Anisotropic two-mode Rabi model: lowest level of a sector

A doublet (σz = ±1, σ₊ = σ₋† = |↑⟩⟨↓|) couples to untruncated oscillators a and b. In units of a's quantum,
H = a†a + 0.5b†b + 1.5σz + 0.1(abσ₊ + a†b†σ₋) + 0.2(a†b†σ₊ + abσ₋).
Enclose the lowest energy E among the states that H connects to |0,0,↓⟩ (no quanta in a, none in b).

Bounds are rounded outwards (lower ones down, upper ones up). Gaps, misses and percentage errors come from the printed numbers.

abσ₊ annihilates |0,0,↓⟩, and a†b†σ₊ and a†b†σ₋ alternately generate |0,0,↓⟩, |1,1,↑⟩, |2,2,↓⟩, |3,3,↑⟩, |4,4,↓⟩, …. In this chain d(n) = ⟨n|H|n⟩ and β(n) = ⟨n−1|H|n⟩², counting sites from 0.
|2j,2j,↓⟩: d(2j) = 2j + 0.5(2j) − 1.5 = 3j − 1.5, β(2j) = 0.01(2j)².
|2j+1,2j+1,↑⟩: d(2j+1) = (2j+1) + 0.5(2j+1) + 1.5 = 3j + 3, β(2j+1) = 0.04(2j+1)².
Thus d = −1.5, 3, 1.5, 6, 4.5, 9, 7.5, 12, … and β = 0, 0.04, 0.04, 0.36, 0.16, 1, 0.36, 1.96, ….

For any weight q > 0, a link can lower the energy by at most qψ(n)² + (β/q)ψ(n−1)², by a completed square. So H ≥ diag R, with R(n) = d(n) − q(n) − β(n+1)/q(n+1) and q(0) = 0. The weights q(2j) = 1.25(2j) and q(2j+1) = 1.25(2j+1) give
R(2j) = 3j − 1.5 − 1.25(2j) − 0.032(2j+1) = 0.436j − 1.532,
R(2j+1) = 3j + 3 − 1.25(2j+1) − 0.008(2j+2) = 0.484j + 1.734.
So R = −1.532, 1.734, −1.096, 2.218, −0.66, … and E ≥ R(0) = −1.532.

Now keep sites 0 to 3 exact. Beyond site 3, R(n) ≥ R(4) = −0.66 ≥ x = −1.509, so there the pivots of H − x, eliminated inwards by p(n) = d(n) − x − β(n+1)/p(n+1), are at least q(n). From q(4) = 5, rounding down:
p(3): 7.509 − 0.16/5 → 7.477
p(2): 3.009 − 0.36/7.477 → 2.9608
p(1): 4.509 − 0.04/2.9608 → 4.4954
p(0): 0.009 − 0.04/4.4954 → 0.0001
All are positive, so E ≥ −1.509. The state ψ = (20, −1) has Σψ² = 401 and Σdψ² = −600 + 3 = −597, and the links subtract 2(20√0.04) ≥ 8, so ⟨H⟩ ≤ (−597 − 8)/401 ≤ −1.5087.

The coupling lowers the level by S = d(0) − E ≈ 0.00890. Each row is a separate certificate, whose pivots keep more digits than the worked ones.
last site kept | lower (pivots) | upper (chain cut there) | gap/S | time
1 | −1.508903 | −1.508871 | 0.0036 | 3 ms
2 | −1.50889845 | −1.50889758 | 9.8e-5 | 3 ms
3 | −1.5088980086 | −1.5088980066 | 2.2e-7 | 3 ms

The bound −1.532 misses by 260% of S, of which 28% is ⟨R⟩ − R(0) and 72% the dropped squares. Uncertified, ⟨a†a⟩ ≈ 0.00199, ⟨b†b⟩ ≈ 0.00199 and ⟨σz⟩ ≈ −0.996.

Second-order perturbation theory about site 0 gives −1.5 − 0.04/4.5 ≈ −1.50888889, which is too high by 0.10% of S. Fourth order adds (0.04/4.5²)(0.04/4.5 − 0.04/3) ≈ −0.00000878, and the sum, −1.50889767, is too high by 0.0038% of S. Without the odd links (rotating-wave approximation) the lowest level is the unpaired |0,0,↓⟩, at −1.5, which is too high by 100% of S.

With the couplings scaled by λ, new round weights, and the miss and S taken from each row's upper bound:
λ | bound from the least R | E | its miss/S
0.25 | −1.502000 | [−1.500556, −1.500555] | 260%
0.5 | −1.50800 | [−1.50223, −1.50222] | 260%
1.5 | −1.5720 | [−1.5201, −1.5200] | 260%
2 | −1.6280 | [−1.5358, −1.5357] | 259%
3 | −1.7880 | [−1.5810, −1.5809] | 256%